Building a superpotential for a string-breaking potential for bottom–charm mesons, one function at a time

In the continuum in three dimensions, H = −0.4∇² + V(r), in GeV and GeV⁻¹, for a reduced mass of 1.25, with V(r) = −0.5/r + (1 − e^(−0.2r)). Bound the lowest level E with ℓ = 0 and with ℓ = 1 by factorizing H. Errors are relative to the binding energy below V(∞) = 1.

Bounds are rounded outwards (lower ones down, upper ones up). Errors come from the printed numbers, unless stated otherwise.

For ℓ = 0 and any φ(r), let A = d/dr − 1/r + φ. On reduced radial functions H = 0.4A†A + L, where L = V + 0.4(φ′ + 2φ/r − φ²), so E ≥ inf L (Barta), as A†A ≥ 0. If the solution of Au = 0 has a finite norm and energy, it gives the upper bound ⟨L⟩. Maximizing inf L is a convex problem. Of 27 candidate terms, each step adds the one that does best and can be rounded and proved in interval arithmetic, with near ties going to the shorter formula. A few of the others, picked by rank, are compared with it, using unrounded and uncertified optima. The tables give each step's bounds, L at a few radii, and the time to round and prove the lower bound. Errors are measured from the middle of the node count's interval.

1. Alone, a constant leaves an error of 7.8%. Using 1/(5 + r) instead would make it 1.9 times as large, and using e^(−0.2r) instead would make it 2.1 times as large. With φ = 0.9, L = 0.22/r + 0.676 − e^(−0.2r) ≥ 0.072, tightest at r ≈ 1.2. Here u = r exp(−0.9r).
2. Adding r/(25 + r²) removes 95% of the error. That gain would be 98% as large with r e^(−0.04r²), 92% with r/√(25 + r²) and under 1% with 1/r. With φ = 0.65 + 4.73r/(25 + r²), L = 0.02/r + 0.831 − e^(−0.2r) + 5.676/(25 + r²) − 2.4596r/(25 + r²) − 12.73316r²/(25 + r²)² ≥ 0.1356, tightest at r ≈ 0.67 and 2.3. Here u = r (25 + r²)^(−2.365) exp(−0.65r).
3. Adding 1/(5 + r) removes 70% of the error. That gain would be 78% as large with r e^(−r²), 50% with e^(−2r) and under 1% with 1/r. With φ = 1.468 + 1.54r/(25 + r²) − 4.176/(5 + r), L = 0.6744/r + 0.1379904 − e^(−0.2r) − 3.3408/(r(5 + r)) + 4.9042944/(5 + r) + 1.848/(25 + r²) − 1.808576r/(25 + r²) − 5.3051904/(5 + r)² + 5.144832r/((5 + r)(25 + r²)) − 2.18064r²/(25 + r²)² ≥ 0.13782, tightest at r ≈ 0.71 and 2.2.
4. Adding r e^(−r²) removes 55% of the error. That gain would be 70% as large with r/(1 + r²). With φ = 1.467 + 1.6r/(25 + r²) − 4.2012/(5 + r) + 0.0056r e^(−r²), φ′ = −1.6(5 + r)(r − 5)/(25 + r²)² + 4.2012/(5 + r)² + 0.0056(1 − 2r²)e^(−r²) and L ≥ 0.13833, tightest at r ≈ 0.41, 0.96 and 2.4.
5. Adding r e^(−0.04r²) removes 45% of the error. That gain would be 3.0% as large with 1/(0.5 + r). With φ = 1.467 + 2.7r/(25 + r²) − 4.203/(5 + r) + 0.006r e^(−r²) − 0.04362r e^(−0.04r²), φ′ = −2.7(5 + r)(r − 5)/(25 + r²)² + 4.203/(5 + r)² + 0.006(1 − 2r²)e^(−r²) + 0.0017448(2r² − 25)e^(−0.04r²) and L ≥ 0.13852, tightest at r ≈ 0.33, 1.0 and 2.7.

A validated node count gives 0.138749936 < E < 0.138749937.
step | lower | error | upper | error | L(0.2) | L(0.75) | L(1.4) | L(2.4) | L(4) | time
1 | 0.072 | 7.8% | 0.1451 | 0.74% | 0.815 | 0.109 | 0.077 | 0.149 | 0.282 | 7 ms
2 | 0.1356 | 0.37% | 0.138831 | 0.0094% | 0.1764 | 0.1359 | 0.1380 | 0.1357 | 0.1640 | 30 ms
3 | 0.13782 | 0.11% | 0.1387575 | 0.00088% | 0.1509 | 0.13787 | 0.13833 | 0.13790 | 0.14753 | 90 ms
4 | 0.13833 | 0.049% | 0.1387558 | 0.00068% | 0.13941 | 0.13838 | 0.13852 | 0.13834 | 0.14629 | 0.2 s
5 | 0.13852 | 0.027% | 0.13875005 | 0.000013% | 0.13906 | 0.13861 | 0.13875 | 0.13864 | 0.14018 | 0.2 s

Refitting without one term multiplies the final unrounded error by 6.9 (a constant), 3.6 (r/(25 + r²)), 4.3 (1/(5 + r)), 2.9 (r e^(−r²)) and 1.9 (r e^(−0.04r²)).

For ℓ = 1, L = V + 0.4(φ′ + 4φ/r − φ²).

1. Alone, a constant leaves an error of 9.0%. Using 1/(10 + r) instead would make it 1.6 times as large, and using e^(−0.1r) instead would make it 1.7 times as large. With φ = 0.8, L = 0.78/r + 0.744 − e^(−0.2r) ≥ 0.449, tightest at r ≈ 2.6. Here u = r² exp(−0.8r).
2. Adding r e^(−0.1r) removes 96% of the error. That gain would be 95% as large with r e^(−0.01r²). With φ = 0.39 + 0.1885r e^(−0.1r), L = 0.124/r + 0.93916 + 0.377e^(−0.1r) − 0.066352r e^(−0.1r) − e^(−0.2r) − 0.0142129r²e^(−0.2r) ≥ 0.4925, tightest at r ≈ 2.2 and 5.4. Here u = r² exp(−0.39r + 18.85e^(−0.1r) + 1.885r e^(−0.1r)).
3. Adding r/√(4 + r²) removes 90% of the error. That gain would be 97% as large with r e^(−0.5r). With φ = 0.33 + 0.1734r e^(−0.1r) + 0.1076r/√(4 + r²), L = 0.028/r + 0.95644 + 0.3468e^(−0.1r) − 0.0527136r e^(−0.1r) − e^(−0.2r) − 0.012027024r²e^(−0.2r) + 0.2152/√(4 + r²) − 0.0284064r/√(4 + r²) − 0.014926272r²e^(−0.1r)/√(4 + r²) − 0.004631104r²/(4 + r²) − 0.04304r²/(4 + r²)^(3/2) ≥ 0.49427, tightest at r ≈ 1.8 and 3.8.

A validated node count gives 0.49445813 < E < 0.49445814.
step | lower | error | upper | error | L(0.8) | L(1.8) | L(2.9) | L(4.2) | L(7) | time
1 | 0.449 | 9.0% | 0.5011 | 1.3% | 0.867 | 0.480 | 0.453 | 0.498 | 0.609 | 7 ms
2 | 0.4925 | 0.39% | 0.494489 | 0.0061% | 0.5333 | 0.4934 | 0.4932 | 0.4933 | 0.4951 | 30 ms
3 | 0.49427 | 0.037% | 0.4944602 | 0.00041% | 0.49581 | 0.49428 | 0.49430 | 0.49431 | 0.50011 | 80 ms

At step 3 the dual optimum (uncertified), the lowest-energy distribution that these terms can't rule out, puts probabilities 0.32 and 0.68 at r ≈ 1.53 and 3.66. Its ⟨r⟩ ≈ 2.98 and ⟨V⟩ ≈ 0.240 compare with the true 3.01 and 0.241.

These factorizations alone put the excitation energy between 0.35551 and 0.35595.